Searching for the best lower bound from a fixed number of operators: 3 electrons in 4 orbitals of MgSi⁺ at 2.90 Å

MgSi⁺, with its nuclei 2.90 Å apart along z. We keep 3 electrons in 4 atom-centred combinations of ROHF/cc-pVTZ orbitals of the doublet, and freeze the other 22. They are 1 = s(Mg), 2 = p(Si→Mg), 3 = px(Si), 4 = py(Si).

Let a_p and b_p remove an up and a down electron from orbital p, and E_pq = a_p†a_q + b_p†b_q. Then H = Σ h_pq E_pq + ½ Σ (pq|rs) (E_pq E_rs − δ_qr E_ps) is defined by these rounded integrals, with h_pq = h_qp and (pq|rs) = (qp|rs) = (rs|pq). Any others are set to zero. That can drop small repulsion integrals, apart from their mean field, which we add to h. With that and the rounding, this H is only a model of the active space. Energies are in millihartree.
h11 = −926, h22 = −989, h33 = −951, h44 = −935, h12 = −113
(11|11) = 317, (11|22) = 216, (11|33) = 195, (11|44) = 188, (22|22) = 411, (22|33) = 341, (22|44) = 346, (33|33) = 362, (33|44) = 329, (44|44) = 379
(12|12) = 8, (13|13) = 5, (23|23) = 24, (24|24) = 23, (34|34) = 21
(11|12) = 18, (33|12) = −4, (44|12) = −7
(13|23) = 2

E₀ is the lowest energy of this finite-basis H for 3 electrons with total spin 1/2. ⟨H⟩ is linear in the moments γ_pq = ⟨E_pq⟩ and Γ(pq|rs) = ⟨E_pq E_rs⟩ − δ_qr γ_ps, the spin-free one- and two-electron reduced density matrices (RDMs). As H is real, we can take the state to be real, with γ_pq = γ_qp and Γ(pq|rs) = Γ(rs|pq) = Γ(qp|sr). Minimizing ⟨H⟩ over all values of the moments that meet a chosen set of necessary conditions is a semidefinite program, and gives a lower bound (the variational 2-RDM method, or bootstrap).

Our operators are the excitations E_pq, the triplet excitations M_pq = √6 b_p†a_q, the singlet pairs S_pq = b_q a_p + b_p a_q, the triplet pairs T_pq = √6 a_q a_p, the hole pairs S† and T†, and c_p = √2 a_p and c†. The square roots only clear fractions. Averaging a state over all directions of its spin leaves γ and Γ unchanged, so we always do so, for trial states too. Then γ and Γ determine the averages of our operators' products. Normal ordering gives
⟨E_pq†E_rs⟩ = δ_pr γ_qs + Γ(qp|rs)
⟨M_pq†M_rs⟩ = 3δ_pr γ_qs − Γ(qp|rs) − 2Γ(qs|rp)
⟨S_pq†S_rs⟩ = Γ(pr|qs) + Γ(ps|qr)
⟨T_pq†T_rs⟩ = Γ(pr|qs) − Γ(ps|qr)
For holes, add 2δ_pq w_rs + 2δ_rs w_pq − δ_ps w_rq − δ_rq w_ps to each Γ(pq|rs), where w = δ − γ.

The N-representability conditions that we impose are:
- Sum rules, two for the number of electrons and one for the total spin: R = Σ γ_pp − 3, R_pq = Σ_r Γ(pq|rr) − 2γ_pq and V = Σ Γ(pq|qp) are zero.
- Box bounds: 0 ≤ γ_pp ≤ 2, 0 ≤ Γ(pp|qq) ≤ 4, and any other γ is within ±1 and Γ within ±2.
- ⟨A†A⟩ ≥ 0 for each single operator A above.
- The square O†O has ⟨O†O⟩ ≥ 0 for every real combination O of the operators in a chosen basis, so that their moment matrix ⟨A†B⟩ is positive semidefinite. It has a block for each type of operator, and the constant 1 counts as type E. Complete blocks give the P (S, T), Q (S†, T†) and G (E, M) conditions.

This H is small enough to diagonalize, so we do that first. To make a trial state, we take the main kets of the exact lowest state, and optimize and round their amplitudes. This trial state, which we don't normalize, gives an upper bound. In its kets, pq creates the singlet pair a_p†b_q† + a_q†b_p†, pp creates a_p†b_p†, and a lone p creates a_p†.
ψ = 50|12 3⟩ + 49|11 3⟩ + 25|22 3⟩ + 5|23 1⟩ − |44 3⟩
Its energy is U ≈ −2289.020, and its correlation energy, counted from the determinant of its most occupied natural orbitals, is 9.9. The orbitals hold 1.23, 0.77, 1.00 and 0.00 electrons. By the gap we mean U minus the lower bound, and by a gain or loss a rise or fall of the lower bound. We also solve with complete blocks beforehand, and use that bound and E₀ to judge our progress and decide when to stop.

We start with the operators that act on a single orbital:
Complete blocks: c, c†
Block E: 1, E11, E22, E33, E44
Block M: M11, M22, M33, M44
Block S: S11, S22, S33, S44
Block S†: S11†, S22†, S33†, S44†
The bound is then −2491.0.

We may add 7 operators, and want the smallest gap. We first choose them greedily. At each step we look for single operators or small groups that would rule out the current minimizer, and shortlist them, mainly by cheap estimates that use ψ. We try each candidate by solving again, and keep the one that raises the bound most per operator. Those that we show or work through are picked afterwards: the winner, and a sample that favours large gains and violations. Choices are made before rounding, and ties or very near ties are broken arbitrarily. Gains, losses and computed bounds follow from the rounded gaps, so a very small gain or loss shows as zero. Moments, matrix entries, weights and other diagnostics are each rounded from unrounded values, so they can disagree in the last digits, or show as zero when small. Numbers are computed in floating point unless they are called proved. Proved bounds are rounded outwards, and the windows between them come from the printed numbers, as do percentages. By the minimizer we mean the optimal moments, taken near their analytic centre if they aren't unique.

In tables, O combines the new operators, and perhaps some already in the basis, so that its square has a negative average at the minimizer.

Steps 1 and 2, showing only what we keep:
step | gap | add | O | ⟨O†O⟩ | in ψ | gain
1 | 202.0 | S12† | S11† + 0.9 S12† | −10 | 0.2 | 145.7
2 | 56.3 | E12 | E44 − 0.8 E12 | −2.6 | 0.87 | 31.2

The dual solution is a certificate: it writes ⟨H⟩ as the bound plus nonnegative terms, such as weighted squares. A term's slack is its value in ψ, so the slacks add up to the gap and show where the bound, or ψ, falls short. In a tight certificate, an operator's square can therefore have a large weight only if the operator nearly annihilates ψ. A certificate's split into squares isn't unique, so squares that we quote in different places can come from different splits.

Step 3. The gap is 25.11. We try 13 candidates.
Slack in each block or other part of the certificate, leaving out any that rounds to zero: box bounds 6.0, single operators 8.6, E 2.2, M 0.9, S 2.4, S† 0.8, c† 4.2.
Terms with most slack, taking at most one from each block: the square of E23 with weight 13 has 7; 4.0(2 + Γ(13|32)) has 6; the square of c1† + 0.91 c2† with weight 42 has 4.2.
The off-diagonal moments that lower the minimizer's energy most, relative to ψ, are γ12 = 0.98 (0.93 in ψ; coefficient −226 in ⟨H⟩, counting every term with this moment), Γ(23|32) = −0.92 (−0.47 in ψ; coefficient 24 in ⟨H⟩) and Γ(13|32) = −2 (−0.49 in ψ; coefficient 4 in ⟨H⟩).
As a check, we then solve for each operator not yet in block E, with these gains: E13 → 0.00; E14 → 0.00; E21 → 10.64; E23 → 0.00; E24 → 0.00; E31 → 0.00; E32 → 0.00; E34 → 0.00; E41 → 0.00; E42 → 0.00; E43 → 0.00.
And for each not yet in block M: M12 → 17.70; M13 → 0.00; M14 → 0.00; M21 → 15.13; M23 → 0.00; M24 → 0.00; M31 → 0.00; M32 → 0.00; M34 → 0.00; M41 → 0.00; M42 → 0.00; M43 → 0.00.
And for each not yet in block S: S12 → 10.83; S13 → 0.00; S14 → 0.00; S23 → 0.00; S24 → 0.00; S34 → 0.00.
The best of these is also the best of our candidates. We keep M12, which moves an electron from p(Si→Mg) to s(Mg) and flips its spin. The operator M12 + 0.8 M22 puts an electron into the bonding combination of s(Mg) and p(Si→Mg), φ1 + 0.8φ2 (where φ_p is orbital p), which already holds 1.96 electrons. So its square averages to only 0.15 in ψ, against 0.50 for M12 alone. The new certificate has M12 in the square of M12 + 0.6 M22 + 0.04 M11 − 0.03 M33, with weight 30, and its cross terms with M12 supply all of the coefficient 4 of Γ(13|32) in ⟨H⟩.

Step 4. The gap is 7.41. We try 9 candidates, and show 7.
Slack by part: single operators 5.6, E 0.8, M 0.4, S 0.4, S† 0.2.
(a) The minimizer has Γ(13|32) = −0.08 (−0.49 in ψ; coefficient 4 in ⟨H⟩) and Γ(12|33) = 0.53 (0.93 in ψ; coefficient −8 in ⟨H⟩). For A = T13† and B = T23†,
⟨A†A⟩ = 6 − 3γ11 − 3γ33 + Γ(11|33) − Γ(13|31) = 0.85
⟨A†B⟩ = −3γ12 + Γ(12|33) − Γ(13|32) = −2.21, ⟨B†B⟩ = 6 − 3γ22 − 3γ33 + Γ(22|33) − Γ(23|32) = 2.81
So O = A + 0.7B has ⟨O†O⟩ = −0.87, against 0.086 in ψ.
Adding T13† and T23† gains 1.49.
(b) The minimizer has Γ(13|32) = −0.08 (−0.49 in ψ; coefficient 4 in ⟨H⟩) and Γ(23|32) = −0.79 (−0.47 in ψ; coefficient 24 in ⟨H⟩). For A = M21, B = M22 and C = M33,
⟨A†A⟩ = 3γ11 − 2Γ(11|22) − Γ(12|21) = 1.71
⟨A†B⟩ = 3γ12 − 3Γ(12|22) = 1.82, ⟨B†B⟩ = 3γ22 − 3Γ(22|22) = 1.83
⟨A†C⟩ = −Γ(12|33) − 2Γ(13|32) = −0.37, ⟨B†C⟩ = −Γ(22|33) − 2Γ(23|32) = 0.79, ⟨C†C⟩ = 3γ33 − 3Γ(33|33) = 2.36
So O = A − B + 0.4C has ⟨O†O⟩ = −0.65, against 0.40 in ψ.
Adding M21 gains 6.28.
(c) The minimizer has Γ(13|32) = −0.08 (−0.49 in ψ; coefficient 4 in ⟨H⟩), Γ(23|32) = −0.79 (−0.47 in ψ; coefficient 24 in ⟨H⟩), γ11 = 1.19, γ12 = 0.94, γ22 = 0.80 and Γ(13|31) = −0.02. For O = E32 − 0.5 E31,
⟨O†O⟩ = [γ22 + Γ(23|32)] + 0.25[γ11 + Γ(13|31)] − [γ12 + Γ(13|32)] = 0.01 + 0.29 − 0.86 = −0.56, against 0.033 in ψ.
Adding E31 and E32 gains 4.08, though neither helps alone.
Gains from other candidates: E21 → 1.30; M14 and M24 → 0.57; S12 → 1.41; T14 and T24 → 0.64.
We keep M21, which moves an electron from s(Mg) to p(Si→Mg) and flips its spin. The operator M21 + 1.3 M11 puts an electron into the bonding combination of p(Si→Mg) and s(Mg), φ2 + 1.3φ1, which already holds 1.96 electrons. So its square averages to only 0.16 in ψ, against 1.9 for M21 alone. The new certificate has M21 in the square of M22 − 0.99 M21 + 0.66 M12 − 0.37 M11 + …, with weight 23, and its cross terms with M21 supply −136 of the coefficient −226 of γ12 in ⟨H⟩.

Step 5. The gap is 1.128. We try 8 candidates, and show 7.
Terms with most slack: the square of M12 + 0.98 M22 − 0.87 M21 − 0.45 M11 + … with weight 24 has 0.34; the square of S44 + 0.85 S33 + 0.15 S22 + 0.06 S11 with weight 18 has 0.29; the square of E11 + 0.58 E22 − 0.48 E12 − 1.3 + … with weight 14 has 0.26.
(a) The minimizer has Γ(12|44) = 0.46 (0.00 in ψ; coefficient −14 in ⟨H⟩). For A = E22, B = E44 and C = E21,
⟨A†A⟩ = γ22 + Γ(22|22) = 0.95
⟨A†B⟩ = Γ(22|44) = 0.02, ⟨B†B⟩ = γ44 + Γ(44|44) = 0.24
⟨A†C⟩ = γ12 + Γ(12|22) = 1.24, ⟨B†C⟩ = Γ(12|44) = 0.46, ⟨C†C⟩ = γ11 + Γ(12|21) = 1.82
So O = A + B − 0.8C has ⟨O†O⟩ = −0.33, against 0.11 in ψ.
Adding E21 gains 0.289.
(b) The minimizer has Γ(11|44) = 0.439 (0.00 in ψ), γ22 = 0.77, γ44 = 0.233, Γ(14|24) = 0.087, Γ(14|41) = −0.179, Γ(22|44) = 0.02 and Γ(24|42) = −0.02. For O = M14 + 0.1 M42,
⟨O†O⟩ = [3γ44 − 2Γ(11|44) − Γ(14|41)] + 0.01[3γ22 − 2Γ(22|44) − Γ(24|42)] − 0.6Γ(14|24) = 0.000 + 0.023 − 0.052 = −0.029, against 0.031 in ψ.
Adding M14 and M42 gains 0.053, though neither helps alone.
(c) The minimizer has Γ(12|44) = 0.46 (0.00 in ψ; coefficient −14 in ⟨H⟩) and Γ(14|42) = −0.23. For O = M14 + 0.6 M24,
⟨O†O⟩ = [3γ44 − 2Γ(11|44) − Γ(14|41)] + 0.36[3γ44 − 2Γ(22|44) − Γ(24|42)] − 1.2[2Γ(12|44) + Γ(14|42)] = 0.00 + 0.24 − 0.83 = −0.59, against 0.001 in ψ.
Adding M14 and M24 gains 0.472, though neither helps alone.
Gains from other candidates: S12 → 0.203; S13† and S23† → 0.365; T14 and T24 → 0.458; T13† and T23† → 0.226.
We keep E21, which moves an electron from s(Mg) to p(Si→Mg). The operator E21 − 1.3 E22 takes an electron from the antibonding combination of s(Mg) and p(Si→Mg), φ1 − 1.3φ2, which holds only 0.04 electrons. So its square averages to only 0.17 in ψ, against 1.8 for E21 alone. The new certificate has E21 in the square of E22 + 0.64 E11 + 0.35 E44 − 0.18 E21 − 1.45 + …, with weight 24, and its cross terms with E21 supply −3.1 of the coefficient −14 of Γ(12|44) in ⟨H⟩.

With 5 operators added, the bound is −2289.859 and the gap is 0.839. We stop here, because the gap is already small enough. From now on we allow only 5 operators, instead of 7.

Later choices can make earlier ones redundant, so we next try swaps. We take out each of the added operators in turn, try up to 20 likely others in its place, and list the best of them. For up to seven rounds we make the best swap, unless it gains very little. After the first round, a table may show only the best swap and a random sample of the others.

Swap 1. The gap is 0.839.
Terms with most slack: the square of M12 + 0.99 M22 − 0.96 M21 − 0.55 M11 + … with weight 21 has 0.26; the square of S44 + 0.25 S22 + 0.25 S33 − 0.03 S11 with weight 23 has 0.18; the square of E22 + 0.85 E11 + 0.32 E44 − 1.68 + … with weight 41 has 0.12.
take out | gap without it | put in | gap then
E12 | 0.845 | S12 | 0.638
E21 | 1.128 | S12 | 0.925
M12 | 8.80 | S12 | 8.15
M21 | 6.11 | S12 | 5.69
S12† | 9.00 | S12 | 1.070
Without E12, the minimizer has Γ(14|24) = 0.09 (−0.01 in ψ; coefficient 0 in ⟨H⟩), Γ(14|14) = −0.06 (−0.01 in ψ; coefficient 0 in ⟨H⟩), Γ(11|11) = 0.62, Γ(11|12) = 0.61, Γ(11|22) = 0.60, Γ(12|21) = 0.59 and Γ(44|44) = 0.01. For O = S44 − 0.8 S12 + 0.7 S11,
⟨O†O⟩ = 2Γ(44|44) + 0.64[Γ(11|22) + Γ(12|21)] + 0.98Γ(11|11) − 3.2Γ(14|24) + 2.8Γ(14|14) − 2.24Γ(11|12) = 0.02 + 0.76 + 0.61 − 0.29 − 0.17 − 1.37 = −0.44, against 0.012 in ψ.
We swap E12 for S12.

Swap 2. The gap is 0.638.
take out | gap without it | put in | gap then
E21 | 8.46 | E12 | 0.925
M12 | 8.15 | E12 | 8.15
M21 | 5.70 | E12 | 5.69
S12 | 0.845 | E12 | 0.839
S12† | 1.237 | E12 | 1.070
These swaps would gain very little, if anything, so we stop.

A greedy search favours the blocks that it has already opened. So for each block that lacks more than 4 operators at the start, we also try filling it first, and using the others only once it stops gaining. In both stages we undo any last steps that gain little per operator. These are the operators picked, with the gap after each:
Block E first: E21 → 61.8; E12 → 33.4; E13, E23 and E32 → 19.00.
Block M first: M12 → 81.8; M21 → 17.51; M13, M31 and M32 → 3.81.
Block S first: S12 → 118.2; S13 and S23 → 112.3; S12† → 17.23; E12 → 9.01.
Block S† first: S12† → 56.3; S13† and S23† → 37.7; M21 → 9.72; M12 → 0.925.
Block T first: T13 and T23 → 188.6; E21 → 54.8; E12 → 27.80; S12† → 8.79.
Block T† first: we find no operator or small group in it that is worth adding.
We also try a beam search, with a tighter shortlist. It extends each basis by only its most promising candidates, and keeps the best four such bases of each size, counting those with equal gaps as one. It picks these, with the gap after each: M12 → 81.8; M21 → 17.51; S12† → 8.65; E21 → 0.845; S12 → 0.638.

We can also work downwards, by completing blocks and then repeatedly dropping the new operators that the certificate needs least, until few enough are left:
blocks completed | new operators | gap with them all | left after pruning | gap
all | 48 | 0.433 | M12, M14, M21, M24, S12 | 1.579
We also try completing block E, block M, block S, block S†, block T or block T†, but even that doesn't beat the greedy choice, so we don't prune them.

The best choice that we kept is E21, M12, M21, S12 and S12†, with a gap of 0.638 against the greedy 0.839. It has 4 operators in common with the greedy choice.

Completing every block, which gives all of P, Q and G, would leave a gap of 0.433. Adding the T1 and T2 conditions as well, ⟨O†O + OO†⟩ ≥ 0 for every cubic O, would leave 0.022.

For a proof in whole numbers, we take the conditions that we chose, and leave out operators or split blocks wherever that loses little. We then search for whole numbers near their sum-of-squares certificate for 40⟨H⟩, by lattice reduction and simulated annealing, having found nothing good enough for 20⟨H⟩. Each Gram matrix Z below is given by its lower triangle. It is positive semidefinite, since in Gaussian elimination every pivot is positive, and so Σ Z_AB ⟨A†B⟩ ≥ 0.

E44: 210
E22: 142 99
E21: −80 −55 31
1: −44 −31 17 10
Pivots: 210, 3.0, 0.25, 0.18

M12: 1320
M22: 784 782
M21: −682 −681 723
M11: −629 −350 439 441
M44: −146 −101 146 129 49
M33: −147 −111 107 79 22 19
Pivots: 1320, 316, 130, 0.12, 5.4, 0.01

S44: 1225
S33: 206 766
S22: 236 261 751
S11: −38 −100 −687 684
S12: −14 −18 329 −348 186
Pivots: 1225, 731, 639, 6.4, 0.06

S11†: 1481
S12†: 523 230
S22†: −256 −47 86
S33†: 150 58 −21 18
S44†: 38 14 −6 4 1
Pivots: 1481, 45, 0.17, 2.2, 0.01

Single squares, with |O|² = O†O: 412|S34|²
Sum rules: −28259 R + 3075 R11 − 400 R12 + 8535 R22 + 4883 R33 + 4703 R44 + 258 V
Subtract the averages of all these from 40⟨H⟩. For example, these coefficients of 40⟨H⟩ split as follows:
γ12: −9040 = −76 (E) − 7860 (M) − 1904 (S†) + 800 (sum rules)
Γ(11|12): 1440 = 1140 (M) − 1392 (S) + 2092 (S†) − 400 (sum rules)
Γ(12|12): 320 = 4092 (M) − 2748 (S) − 1024 (S†)
Γ(12|21): 320 = 31 (E) − 643 (M) + 186 (S) + 230 (S†) + 516 (sum rules)
Γ(12|33): −320 = 80 (M) − 400 (sum rules)
Γ(13|31): 200 = −316 (M) + 516 (sum rules)
Γ(13|32): 160 = 160 (M)
Γ(23|32): 960 = 444 (M) + 516 (sum rules)
The remainder is −91591 + 116Γ(22|44) + 588Γ(33|33) + 3206Γ(33|44) + 104Γ(44|44), which by the box bounds is at least −91591.
So E₀ ≥ −91591/40. The computed bound was −2289.658, so this shorter proof gives up 0.117.

With the trial state, we have proved −2289.775 ≤ E₀ ≤ −2289.019, a window of 0.756, or 7.6% of ψ's correlation energy. Our earlier diagonalization gave E₀ ≈ −2289.034, so the lower bound is off by 0.741 and the upper by 0.015.